Power iteration with two-sided bounds for the three-state quantum Potts model on a star with three arms

The bonds ⟨ij⟩ are 1–2, 1–3, 1–4. Each site has one of three colours. A bond with equal colours has energy J, and each change of one site's colour has amplitude −h. Enclose the lowest eigenvalue E₀ for
  (a) J = 3; h = 1 on site 1 and 2 elsewhere
  (b) J = 2; h = 1
  (c) J = 2; h = 3
  (d) J = −1; h = 3

Bounds are rounded outwards (lower ones down, upper ones up). Percentages come from the rounded numbers as printed.

(a) No off-diagonal element is positive, so by Perron–Frobenius some ground state is nonnegative and has every symmetry. Up to the site permutations (2 3 4) and (2 3), and renaming the colours, the amplitudes (with their weights) are ψ₁ on AAAA (3), ψ₂ on AAAB (18), ψ₃ on AABB (18), ψ₄ on AABC (18), ψ₅ on ABBB (6), ψ₆ on ABBC (18). The weight w counts the configurations that share an amplitude. H is symmetric for the squared norm Σ wψ², and ⟨H⟩ = Σ wψ(Hψ)/Σ wψ². On the amplitudes, H acts as
  (Hψ)₁ = 9ψ₁ − 12ψ₂ − 2ψ₅
  (Hψ)₂ = −2ψ₁ + 4ψ₂ − 5ψ₃ − 4ψ₄ − ψ₆
  (Hψ)₃ = −5ψ₂ + 3ψ₃ − 4ψ₄ − 2ψ₅ − 3ψ₆
  (Hψ)₄ = −4ψ₂ − 4ψ₃ + ψ₄ − 4ψ₆
  (Hψ)₅ = −ψ₁ − 6ψ₃ − ψ₅ − 6ψ₆
  (Hψ)₆ = −ψ₂ − 3ψ₃ − 4ψ₄ − 2ψ₅ − 4ψ₆

For any positive ψ, E₀ lies between the least and the greatest ratio Hψ/ψ (Collatz–Wielandt), taken entry by entry. A well-chosen constant minus H amplifies the ground state. Apply 4 − H repeatedly, removing common factors. Each row gives valid bounds, rounded outwards, with the first entry that sets each, and the best are kept:
ψ | Hψ | least ratio | greatest ratio
(1, 1, 1, 1, 1, 1) | (−5, −8, −11, −11, −14, −14) | −14.0000 (ψ₅) | −5.0000 (ψ₁)
(3, 4, 5, 5, 6, 6) | (−33, −41, −55, −55, −75, −75) | −12.5000 (ψ₅) | −10.2500 (ψ₂)
(15, 19, 25, 25, 33, 33) | (−159, −212, −285, −283, −396, −392) | −12.0000 (ψ₅) | −10.6000 (ψ₁)
(219, 288, 385, 383, 528, 524) | (−2541, −3267, −4445, −4405, −6201, −6127) | −11.7444 (ψ₅) | −11.3437 (ψ₂)
The last ψ has ⟨H⟩ = −157212117/13560399 ≤ −11.5934.

Hence −11.7444 ≤ E₀ ≤ −11.5934, a gap of 1.3% of the trial energy's depth below the best unsymmetrized configuration (at 0). Numerically (uncertified) E₀ ≈ −11.5950, so the lower bound has 99% of the slack.

(b) Now
  (Hψ)₁ = 6ψ₁ − 6ψ₂ − 2ψ₅
  (Hψ)₂ = −ψ₁ + 3ψ₂ − 3ψ₃ − 2ψ₄ − ψ₆
  (Hψ)₃ = −3ψ₂ + 2ψ₃ − 2ψ₄ − ψ₅ − 2ψ₆
  (Hψ)₄ = −2ψ₂ − 2ψ₃ − 2ψ₆
  (Hψ)₅ = −ψ₁ − 3ψ₃ − ψ₅ − 3ψ₆
  (Hψ)₆ = −ψ₂ − 2ψ₃ − 2ψ₄ − ψ₅ − 2ψ₆

Apply 3 − H repeatedly:
ψ | Hψ | least ratio | greatest ratio
(1, 1, 1, 1, 1, 1) | (−2, −4, −6, −6, −8, −8) | −8.0000 (ψ₅) | −2.0000 (ψ₁)
(5, 7, 9, 9, 11, 11) | (−34, −40, −54, −54, −76, −76) | −6.9091 (ψ₅) | −5.7142 (ψ₂)
(49, 61, 81, 81, 109, 109) | (−290, −380, −510, −502, −728, −712) | −6.6789 (ψ₅) | −5.9183 (ψ₁)
The last ψ has ⟨H⟩ = (−42630 − 417240 − 743580 − 731916 − 476112 − 1396944)/(7203 + 66978 + 118098 + 118098 + 71286 + 213858) ≤ −6.3951.

Hence −6.6789 ≤ E₀ ≤ −6.3951, a gap of 4.4% of the trial energy's depth below the best unsymmetrized configuration (at 0). Numerically E₀ ≈ −6.4005, so the lower bound has 98% of the slack.

(c) Now
  (Hψ)₁ = 6ψ₁ − 18ψ₂ − 6ψ₅
  (Hψ)₂ = −3ψ₁ + ψ₂ − 9ψ₃ − 6ψ₄ − 3ψ₆
  (Hψ)₃ = −9ψ₂ + 2ψ₃ − 6ψ₄ − 3ψ₅ − 6ψ₆
  (Hψ)₄ = −6ψ₂ − 6ψ₃ − 4ψ₄ − 6ψ₆
  (Hψ)₅ = −3ψ₁ − 9ψ₃ − 3ψ₅ − 9ψ₆
  (Hψ)₆ = −3ψ₂ − 6ψ₃ − 6ψ₄ − 3ψ₅ − 6ψ₆

Apply 1 − H repeatedly:
ψ | Hψ | least ratio | greatest ratio
(1, 1, 1, 1, 1, 1) | (−18, −20, −22, −22, −24, −24) | −24.0000 (ψ₅) | −18.0000 (ψ₁)
(19, 21, 23, 23, 25, 25) | (−414, −456, −506, −506, −564, −564) | −22.5600 (ψ₅) | −21.7142 (ψ₂)
(433, 477, 529, 529, 589, 589) | (−9522, −10524, −11710, −11686, −13128, −13080) | −22.2887 (ψ₅) | −21.9907 (ψ₁)
The last ψ has ⟨H⟩ = −510573366/23058369 ≤ −22.1426.

Hence −22.2887 ≤ E₀ ≤ −22.1426, a gap of 0.66% of the trial energy's depth below the best unsymmetrized configuration (at 0). Numerically E₀ ≈ −22.1429, so the lower bound has over 99% of the slack.

(d) Now
  (Hψ)₁ = −3ψ₁ − 18ψ₂ − 6ψ₅
  (Hψ)₂ = −3ψ₁ − 5ψ₂ − 9ψ₃ − 6ψ₄ − 3ψ₆
  (Hψ)₃ = −9ψ₂ − ψ₃ − 6ψ₄ − 3ψ₅ − 6ψ₆
  (Hψ)₄ = −6ψ₂ − 6ψ₃ − 7ψ₄ − 6ψ₆
  (Hψ)₅ = −3ψ₁ − 9ψ₃ − 3ψ₅ − 9ψ₆
  (Hψ)₆ = −3ψ₂ − 6ψ₃ − 6ψ₄ − 3ψ₅ − 6ψ₆

Apply −6 − H repeatedly:
ψ | Hψ | least ratio | greatest ratio
(1, 1, 1, 1, 1, 1) | (−27, −26, −25, −25, −24, −24) | −27.0000 (ψ₁) | −24.0000 (ψ₅)
(21, 20, 19, 19, 18, 18) | (−531, −502, −475, −475, −450, −450) | −25.2858 (ψ₁) | −25.0000 (ψ₃)
(405, 382, 361, 361, 342, 342) | (−10143, −9566, −9043, −9037, −8568, −8556) | −25.0527 (ψ₅) | −25.0175 (ψ₆)
The last ψ has ⟨H⟩ = −265835673/10617399 ≤ −25.0377.

Hence −25.0527 ≤ E₀ ≤ −25.0377, a gap of 0.068% of the trial energy's depth below the best unsymmetrized configuration (at −3). Numerically E₀ ≈ −25.03775, so the lower bound has over 99% of the slack.